Replacing the long-range repulsion in a C₁₁H₁₁ radical with one square by a short-range lower bound

The molecule is C₁₁H₁₁, with the SMILES [CH2]C(C=CC=C)=CC1=CC=C1. Its 11 carbons, numbered in that order, have one π orbital each, and the 11 bonds are 1–2–3–4–5–6, 7–8–9–10–11, 2–7 and 8–11. The Hamiltonian is H = −t Σ hᵢⱼ + U Σ nᵢ↑nᵢ↓ + Σ Vᵢⱼ(nᵢ − 1)(nⱼ − 1), where hᵢⱼ = Σσ (c†ᵢσ cⱼσ + h.c.) hops along a bond. Here t = 2.4 eV and U = 8 eV. The geometry is idealized as flat, with bonds of 1.4 Å, regular rings, radial bonds from the rings and 120° angles in the chains; 7–2–3–4, 3–2–7–8, 2–3–4–5, 3–4–5–6 and 2–7–8–11 are trans. The last sum has each pair of atoms once. At r Å apart, Vᵢⱼ is the screened form U/(2√(1 + 0.6117r²)) rounded to 0.01 eV, which at the shortest distances gives 2.70 eV at 1.40 Å, 2.17 eV at 1.98 Å and 1.87 eV at 2.42 Å.

E₀ is the lowest energy of this finite Pariser–Parr–Pople model with 11 π electrons. How much of the repulsion can a short-range model keep, while staying below it as an operator?

Bounds are rounded outwards (lower ones down, upper ones up), and the uniform repulsion W is rounded down. Errors come from the printed numbers.

Up to one-body terms the repulsion is ½Σᵢⱼ Vᵢⱼnᵢnⱼ, with Vᵢᵢ = U. Some of its rows are:
atom 1: 8.00, 2.70, 1.87, 1.66, 1.16, 0.98, 1.87, 1.66, 1.67, 1.18, 1.17
atom 2: 2.70, 8.00, 2.70, 1.87, 1.31, 1.02, 2.70, 1.87, 1.53, 1.15, 1.28
atom 3: 1.87, 2.70, 8.00, 2.70, 1.87, 1.31, 1.87, 1.31, 1.09, 0.89, 0.99
atom 4: 1.66, 1.87, 2.70, 8.00, 2.70, 1.87, 1.31, 1.02, 0.92, 0.76, 0.81
atom 5: 1.16, 1.31, 1.87, 2.70, 8.00, 2.70, 1.02, 0.82, 0.75, 0.63, 0.68
atom 6: 0.98, 1.02, 1.31, 1.87, 2.70, 8.00, 0.82, 0.69, 0.65, 0.56, 0.59

Put xᵢ = nᵢ − 1, so that Σxᵢ = 0; all eigenvalues below are on such neutral vectors. If V − W is positive semidefinite on them, dropping ½x·(V − W)x can only lower the energy. This is Onsager's argument, and it leaves the repulsion W and a one-body potential. The simpler model's ground state, tried in the full H, also gives an upper bound. A uniform on-site W can be as large as V's least eigenvalue, 4.660 eV, whose charge pattern is (0.12, −0.39, 0.16, −0.08, 0.01, −0.02, 0.41, −0.58, 0.34, −0.29, 0.32). With W = 4.65 eV, the dropped term's mean in H's numerical ground state is spread over V's eigenvectors as follows.

eigenvalue v | ⟨x²⟩ along it | ½(v − 4.65)⟨x²⟩
4.660 | 0.5174 | 0.003
4.752 | 0.5063 | 0.026
4.939 | 0.4801 | 0.069
5.188 | 0.4326 | 0.116
5.512 | 0.4081 | 0.176
5.722 | 0.2755 | 0.148
6.392 | 0.2250 | 0.196
6.513 | 0.1959 | 0.182
8.760 | 0.1081 | 0.222
12.019 | 0.0318 | 0.117

A small semidefinite program then chooses, for each of three ranges, a W that is positive semidefinite on neutral vectors and makes that mean nearly least, and V − W ⪰ 0 is checked exactly after rounding. The table has each entry where some W isn't 0.

atom or pair | V | W on-site | W up to one bond | W up to two bonds
1 | 8.00 | 5.55 | 5.90 | 5.88
2 | 8.00 | 4.09 | 5.63 | 5.82
3 | 8.00 | 5.14 | 5.22 | 5.71
4 | 8.00 | 4.58 | 5.08 | 6.01
5 | 8.00 | 4.55 | 6.16 | 6.90
6 | 8.00 | 5.71 | 6.39 | 7.10
7 | 8.00 | 5.35 | 5.34 | 5.96
8 | 8.00 | 4.13 | 5.09 | 6.10
9 | 8.00 | 4.76 | 5.26 | 5.90
10 | 8.00 | 4.81 | 5.98 | 6.81
11 | 8.00 | 4.99 | 5.94 | 6.67
1–2 | 2.70 | 0 | 0.61 | 0.71
2–3 | 2.70 | 0 | 0.51 | 0.65
2–7 | 2.70 | 0 | 0.50 | 0.77
3–4 | 2.70 | 0 | 0.20 | 0.62
4–5 | 2.70 | 0 | 0.44 | 1.25
5–6 | 2.70 | 0 | 1.14 | 1.77
7–8 | 2.70 | 0 | 0.36 | 0.78
8–9 | 2.70 | 0 | 0.16 | 0.83
8–11 | 2.70 | 0 | 0.34 | 1.20
9–10 | 2.70 | 0 | 0.44 | 1.15
10–11 | 2.70 | 0 | 0.79 | 1.50
1–3 | 1.87 | 0 | 0 | −0.01
1–7 | 1.87 | 0 | 0 | 0.01
2–4 | 1.87 | 0 | 0 | 0.09
2–8 | 1.87 | 0 | 0 | 0.18
3–5 | 1.87 | 0 | 0 | 0.33
3–7 | 1.87 | 0 | 0 | 0.28
4–6 | 1.87 | 0 | 0 | 0.62
7–9 | 1.77 | 0 | 0 | −0.12
7–11 | 1.77 | 0 | 0 | 0.26
8–10 | 2.17 | 0 | 0 | 0.77
9–11 | 2.17 | 0 | 0 | 0.65

Each interacting model's energy is certified by Barta's inequality in Lieb's cone of spin-reflection-positive states, in about 1 s. The best determinant found gives −17.930 eV, which is 1.868 eV above the last row's upper bound. Errors are measured from that bound, as shares of this correlation energy.

W | largest eigenvalue of V − W | dropped term's mean in H's state | Σ⟨nᵢ↑nᵢ↓⟩ in the simpler model | E₀ ≥ | E₀ ≤ | lower bound's error
none (Hartree) | 12.02 | 8.651 | 2.62 | −31.317 | −16.825 | 617%
uniform on-site | 7.37 | 1.255 | 1.75 | −21.156 | −19.684 | 73%
on-site | 7.22 | 0.965 | 1.71 | −20.837 | −19.717 | 56%
up to one bond | 5.46 | 0.474 | 1.65 | −20.294 | −19.776 | 27%
up to two bonds | 2.98 | 0.199 | 1.61 | −20.002 | −19.794 | 11%
all of V | 0.00 | 0.000 | 1.59 | −19.799 | −19.798 | –

Cutting V off in the fluctuations x, while keeping the one-body potential, isn't safe. Taking U alone or U and the bonds' Vᵢⱼ as W leaves least eigenvalues of −3.34 and −3.83 eV in V − W, and gives energies of about −16.237 and −19.552 eV, both above E₀.